Anisotropic Rabi model: which of two sectors lies lower

A doublet (σz = ±1, σ₊ = σ₋† = |↑⟩⟨↓|) couples to an untruncated oscillator a. In units of a's quantum,
H = a†a + 0.1σz + 0.6(aσ₊ + a†σ₋) + 0.2(a†σ₊ + aσ₋).
E₁ is the lowest energy among the states that H connects to |0,↓⟩ (no quanta), and E₂ the same for |0,↑⟩. Enclose E₂ − E₁.

Bounds, which may include a small safety margin, are rounded outwards (lower ones down, upper ones up), and pivots are rounded down. Gaps come from the printed numbers.

First sector. aσ₊ annihilates |0,↓⟩, and a†σ₊ and a†σ₋ alternately generate |0,↓⟩, |1,↑⟩, |2,↓⟩, |3,↑⟩, |4,↓⟩, …. In this chain d(n) = ⟨n|H|n⟩ and β(n) = ⟨n−1|H|n⟩², counting sites from 0.
|2j,↓⟩: d(2j) = 2j − 0.1, β(2j) = 0.36(2j).
|2j+1,↑⟩: d(2j+1) = (2j+1) + 0.1 = 2j + 1.1, β(2j+1) = 0.04(2j+1).
Thus d = −0.1, 1.1, 1.9, 3.1, 3.9, 5.1, 5.9, 7.1, … and β = 0, 0.04, 0.72, 0.12, 1.44, 0.2, 2.16, 0.28, ….

Second sector. aσ₋ annihilates |0,↑⟩, and a†σ₋ and a†σ₊ alternately generate |0,↑⟩, |1,↓⟩, |2,↑⟩, |3,↓⟩, |4,↑⟩, ….
|2j,↑⟩: d(2j) = 2j + 0.1, β(2j) = 0.04(2j).
|2j+1,↓⟩: d(2j+1) = (2j+1) − 0.1 = 2j + 0.9, β(2j+1) = 0.36(2j+1).
Thus d = 0.1, 0.9, 2.1, 2.9, 4.1, 4.9, 6.1, 6.9, … and β = 0, 0.36, 0.08, 1.08, 0.16, 1.8, 0.24, 2.52, ….

In the second sector, ψ = (50, −28, 4, −1) has Σψ² = 3301 and Σdψ² = 250 + 705.6 + 33.6 + 2.9 = 992.1, and the links subtract 2(1400√0.36 + 112√0.08 + 4√1.08) ≥ 1751.6, so ⟨H⟩ ≤ (992.1 − 1751.6)/3301 ≤ −0.23. For any weight q > 0, a link can lower the energy by at most qψ(n)² + (β/q)ψ(n−1)², by a completed square. So H ≥ diag R, with R(n) = d(n) − q(n) − β(n+1)/q(n+1) and q(0) = 0. In the first sector, q(2j) = 0.8(2j) and q(2j+1) = 0.8(2j+1) give
R(2j) = 2j − 0.1 − 0.8(2j) − 0.05 = 0.4j − 0.15,
R(2j+1) = 2j + 1.1 − 0.8(2j+1) − 0.45 = 0.4j − 0.15.
Beyond site 3, R(n) ≥ R(4) = 0.65 ≥ x = −0.147, so there the pivots of H − x, eliminated inwards by p(n) = d(n) − x − β(n+1)/p(n+1), are at least q(n). From q(4) = 3.2, rounding down:
p(3): 3.247 − 1.44/3.2 → 2.797
p(2): 2.047 − 0.12/2.797 → 2.004
p(1): 1.247 − 0.72/2.004 → 0.887
p(0): 0.047 − 0.04/0.887 → 0.001
All are positive, so E₁ ≥ −0.147 > −0.23 ≥ E₂.

Conversely, for E₁, ψ = (20, −5, 2) has Σψ² = 429 and Σdψ² = −40 + 27.5 + 7.6 = −4.9, and the links subtract 2(100√0.04 + 10√0.72) ≥ 56.97, so ⟨H⟩ ≤ (−4.9 − 56.97)/429 ≤ −0.144. For E₂, q(2j) = 0.8(2j) and q(2j+1) = 0.8(2j+1) give
R(2j) = 2j + 0.1 − 0.8(2j) − 0.45 = 0.4j − 0.35,
R(2j+1) = 2j + 0.9 − 0.8(2j+1) − 0.05 = 0.4j + 0.05.
Beyond site 3, R(n) ≥ R(4) = 0.45 ≥ x = −0.232, and from q(4) = 3.2:
p(3): 3.132 − 0.16/3.2 → 3.082
p(2): 2.332 − 1.08/3.082 → 1.981
p(1): 1.132 − 0.08/1.981 → 1.091
p(0): 0.332 − 0.36/1.091 → 0.002
Hence 0.083 ≤ E₁ − E₂ ≤ −0.144 + 0.232 = 0.088.

With more digits, and the two gaps' sum relative to the splitting of about 0.0851:
last site kept | E₁ | E₂ | both gaps/splitting | decided | time
1 | [−0.151, −0.132] | [−0.233, −0.221] | 0.36 | yes | 5 ms
2 | [−0.14523, −0.14480] | [−0.2309, −0.2289] | 0.029 | yes | 6 ms
3 | [−0.145169, −0.145117] | [−0.230307, −0.230280] | 9.3e-4 | yes | 5 ms
4 | [−0.14515710, −0.14515654] | [−0.2303020, −0.2302996] | 3.5e-5 | yes | 6 ms
So −0.0851455 ≤ E₂ − E₁ ≤ −0.0851425 from the last row, against 0.2 without the coupling. The last row's upper states have ⟨a†a⟩ ≈ 0.0657 and ⟨σz⟩ ≈ −0.904, against ⟨a†a⟩ ≈ 0.242 and ⟨σz⟩ ≈ 0.536 (uncertified).

With the couplings scaled by λ:
λ | E₂ − E₁
0.25 | [0.174, 0.175]
0.5 | [0.107, 0.108]
0.75 | [0.0161, 0.0162]
1 | [−0.0852, −0.0851]
1.25 | [−0.182, −0.181]
1.5 | [−0.257, −0.256]
2 | [−0.286, −0.285]
Both levels are continuous in λ, so they cross between λ = 0.75 and 1.